A lower bound on the ²D energy of Ar¹³⁺ from three moments of the distance between electrons

In Ar¹³⁺, N = 5 electrons move around a fixed nucleus of charge Z = 18. In atomic units their nonrelativistic Hamiltonian is H = Σ h_i + Σ 1/r_ij, with h = −½∇² − Z/r and the second sum over the 10 pairs. We bound E, the lowest energy with total spin S = 1/2, orbital angular momentum L = 2 and even parity, in the continuum and not just in a basis set. H conserves those and the z components of S and L, so we fix them all. States and levels of H always mean those of this sector. Working is shown rounded, but the final bounds have been verified in interval arithmetic from the exact integrals. Bounds on E are rounded outwards, and the windows between them come from the printed numbers. Some other working uses unrounded values, so its last digits may not match, and a number printed as zero may only be small.

Shells and pairs
The levels of h are −Z²/2n², which is −162 for the K shell (1s) and −40.5 for the L shell (2s and 2p). Call everything orthogonal to them external, or X. There h ≥ −Z²/18 = −18.00. The lowest occupation of the shells is K²L³, with a one-electron energy of −(11/8)Z² = −445.5. Its only ²D term comes from the configuration 1s² 2s 2p².

The mean of any function of r₁₂ in a pair state is a combination of the direct and exchange radial integrals F^k and G^k of its k-th Legendre component. For Z = 1 these are:
integral | r₁₂ | 1/r₁₂ | 1/r₁₂²
F⁰(1s,1s) | 35/16 | 5/8 | 2/3
F⁰(1s,2s) | 1007/162 | 17/81 | 0.09007
G⁰(1s,2s) | −896/19683 | 16/729 | 512/10935
F⁰(1s,2p) | 2549/486 | 59/243 | 0.08833
G¹(1s,2p) | −896/2187 | 112/2187 | 256/3645
F⁰(2s,2s) | 2167/256 | 77/512 | 4/105
F⁰(2s,2p) | 2001/256 | 83/512 | 17/420
G¹(2s,2p) | −837/256 | 45/512 | 3/56
F⁰(2p,2p) | 1815/256 | 93/512 | 11/210
F²(2p,2p) | −165/256 | 45/512 | 2/21

They scale as 1/Z, Z and Z². Here are the pair states at Z = 18, with the mean number of pairs that the ²D term has in each.
pair | number | integrals | ⟨r₁₂⟩ | ⟨1/r₁₂⟩ | ⟨1/r₁₂²⟩
1s² ¹S | 1 | F⁰ | 0.1215 | 11.25 | 216.0
1s2s ¹S | 1/2 | F⁰ + G⁰ | 0.3428 | 4.173 | 44.35
1s2s ³S | 3/2 | F⁰ − G⁰ | 0.3479 | 3.383 | 14.01
1s2p ¹P° | 1 | F⁰ + (1/3)G¹ | 0.2838 | 4.678 | 36.20
1s2p ³P° | 3 | F⁰ − (1/3)G¹ | 0.2990 | 4.063 | 21.03
2s² ¹S | 0 | F⁰ | 0.4703 | 2.707 | 12.34
2s2p ¹P° | 1/2 | F⁰ + (1/3)G¹ | 0.3737 | 3.445 | 18.90
2s2p ³P° | 3/2 | F⁰ − (1/3)G¹ | 0.4948 | 2.391 | 7.329
2p² ¹S | 0 | F⁰ + (2/5)F² | 0.3796 | 3.902 | 29.31
2p² ³P | 0 | F⁰ − (1/5)F² | 0.4010 | 2.953 | 10.80
2p² ¹D | 1 | F⁰ + (1/25)F² | 0.3924 | 3.333 | 18.21
The pairs 2s² ¹S and 2p² ¹S have the same symmetry. The element between them, −G¹(2s,2p)/√3, is 0.1049 for r₁₂ and −0.9134 for 1/r₁₂.

The upper bound
Summed over the pairs, the repulsion is 11.25 + (1/2)·4.173 + (3/2)·3.383 + 4.678 + 3·4.063 + (1/2)·3.445 + (3/2)·2.391 + 3.333 = 43.92, so the hydrogenic state has the energy −401.58. With Z − q in place of Z in its orbitals, it has −(11/8)(Z² − q²) + 2.440(Z − q). That is least at q = 0.887, and gives E ≤ −402.66. Hydrogenic orbitals with the separate charges 17.6 for 1s, 16.6 for 2s and 15.7 for 2p, made orthogonal in order of n, give E ≤ −403.47.

A first lower bound
Bazley's inequality says that 1/r₁₂ ≥ Π(Π r₁₂ Π)⁻¹Π for any projector Π on pair states. For each pair we may choose Π according to where the other electrons are, since that commutes with everything that acts on the pair. Take Π to project on the KK, KL or LL pair states, whichever makes the number of K electrons 2. The resulting Hamiltonian conserves the occupation of the shells. With two K electrons, each pair within the K and L shells keeps a repulsion of 1/⟨r₁₂⟩. The exception is 2s² ¹S with 2p² ¹S, whose 2 × 2 matrix has to be inverted. That gives them 2.266 and 2.808, with −0.6261 between them. All other pairs keep nothing.

In K²L³ the repulsion kept is 8.229 + (1/2)·2.917 + (3/2)·2.875 + 3.524 + 3·3.345 + (1/2)·2.676 + (3/2)·2.021 + 2.548 = 34.48, which gives an energy of −411.02. In K²L²X, the K and L electrons must have spin 0 or 1. Of such terms, 1s² 2s² with 1s² 2p² ¹S keeps the least repulsion, 8.229 + 2.917 + 3·2.875 + 2.266 = 22.04 in 1s² 2s², likewise 24.59 in 1s² 2p², and −0.63 between them. The lower eigenvalue of that matrix is 21.89. In the same way, each other occupation that occurs in the sector has a floor under its energy.
occupation | one-electron energy ≥ | lowest term | repulsion kept | floor
K²L²X | −423.00 | 1s² 2s² with 1s² 2p² ¹S | 21.89 | −401.11
K²LX² | −400.50 | 1s² 2s ²S | 14.00 | −386.50
KL⁴ | −324.00 | – | 0 | −324.00
KL³X | −301.50 | – | 0 | −301.50
KL²X² | −279.00 | – | 0 | −279.00
L⁵ | −202.50 | – | 0 | −202.50
L⁴X | −180.00 | – | 0 | −180.00
L³X² | −157.50 | – | 0 | −157.50
Of the remaining occupations that symmetry doesn't rule out, K²X³ has the lowest floor, −369.77.
Every floor is higher, so E ≥ −411.03.

Spending the spare energy
The other occupations have energy to spare, and we can trade it for more repulsion in the lowest one. Write V = 1/r₁₂, W = Π(Π r₁₂ Π)⁻¹Π and Q = 1 − Π. Bazley's inequality loses Δ = ΠVΠ − W. For any operator Y, expanding (1 − r₁₂Y)†V(1 − r₁₂Y) ≥ 0 gives V ≥ Y + Y† − Y†r₁₂Y. With Y = (1 − τ)W + τVΠ, that is V ≥ ΠVΠ − (1 − τ)²Δ + τ(QVΠ + ΠVQ). The last term takes the pair out of Π, and we remove it by completing a square with any κ > 0:
V ≥ ΠVΠ − (1 − τ)²Δ − τ²σ²/κ − κQ, where σ² = ΠV²Π − (ΠVΠ)².
The best τ is Δκ/(Δκ + σ²), which recovers τΔ. In return, a pair that is outside Π now attracts with strength κ. We use this only where the other electrons' shells are those of K²L³ less a pair in Π, with its own κ and τ for KK, KL and LL pairs, and keep Bazley's inequality elsewhere.

For example, 1s2p ³P° has Δ = 4.063 − 1/0.2990 = 0.718 and σ² = 21.03 − 4.063² = 4.52. For small κ a class of pairs recovers about κΔ²/σ². Summed over the pairs:
pairs | Δ | σ² | Δ²/σ²
KK | 3.02 | 89.4 | 0.10
KL | 4.70 | 45.2 | 0.49
LL | 1.72 | 13.0 | 0.23

Each other occupation pays for every pair whose removal leaves the same shells as removing a pair from K²L³. Its spare energy, the height of its floor above −411.02, has to cover both that payment and the gain in the bound.
occupation | spare energy | payment
K²L²X | 9.92 | 2κ_KL + 2κ_LL
K²LX² | 24.52 | κ_LL
KL⁴ | 87.02 | 4κ_KK + 6κ_KL
KL³X | 109.5 | κ_KK + 3κ_KL
KL²X² | 132.0 | κ_KL
L⁵ | 208.5 | 10κ_KK
L⁴X | 231.0 | 4κ_KK
L³X² | 253.5 | κ_KK

The occupation with the least to spare for each payment is K²L²X. A unit of its spare energy buys at first 0.49/2 = 0.24 from KL pairs or 0.23/2 = 0.11 from LL pairs. It pays nothing for KK pairs, so only the other occupations limit κ_KK. We optimize the prices in several forms, to two digits, and note which occupation has the least left over.
form | κ_KK | κ_KL | κ_LL | least left over | gain
all equal | 2.1 | 2.1 | 2.1 | K²L²X | 1.42
only KK pairs | 20 | 0 | 0 | KL⁴ | 1.22
only KK and KL pairs | 15 | 3.7 | 0 | K²L²X | 2.32
only KK and LL pairs | 20 | 0 | 4 | K²L²X | 1.81
all free | 16 | 3.3 | 0.43 | K²L²X | 2.35

The proof
KK pairs: σ²/κ is 89.4/16 = 5.59, so take τ = 0.35 ≈ 3.02/(3.02 + 5.59). The loss is 0.65²·3.02 + 0.35²·5.59 = 1.96.
KL pairs: σ²/κ is 45.2/3.3 = 13.7, so take τ = 0.26 ≈ 4.70/(4.70 + 13.7). The loss is 0.74²·4.70 + 0.26²·13.7 = 3.50.
LL pairs: σ²/κ is 13.0/0.43 = 30.3, so take τ = 0.05 ≈ 1.72/(1.72 + 30.3). The loss is 0.95²·1.72 + 0.05²·30.3 = 1.63.
So K²L³ keeps a repulsion of 43.92 − 7.09 = 36.83, for an energy of −408.67. After paying, the lowest other floors are −401.11 − 2·3.3 − 2·0.43 = −408.57 for K²L²X, −324.00 − 4·16 − 6·3.3 = −407.80 for KL⁴ and −386.50 − 0.43 = −386.93 for K²LX².

Result
−408.68 ≤ E ≤ −403.47. The window of 5.21 is 12% of the hydrogenic state's repulsion, where Bazley's inequality alone left 7.56.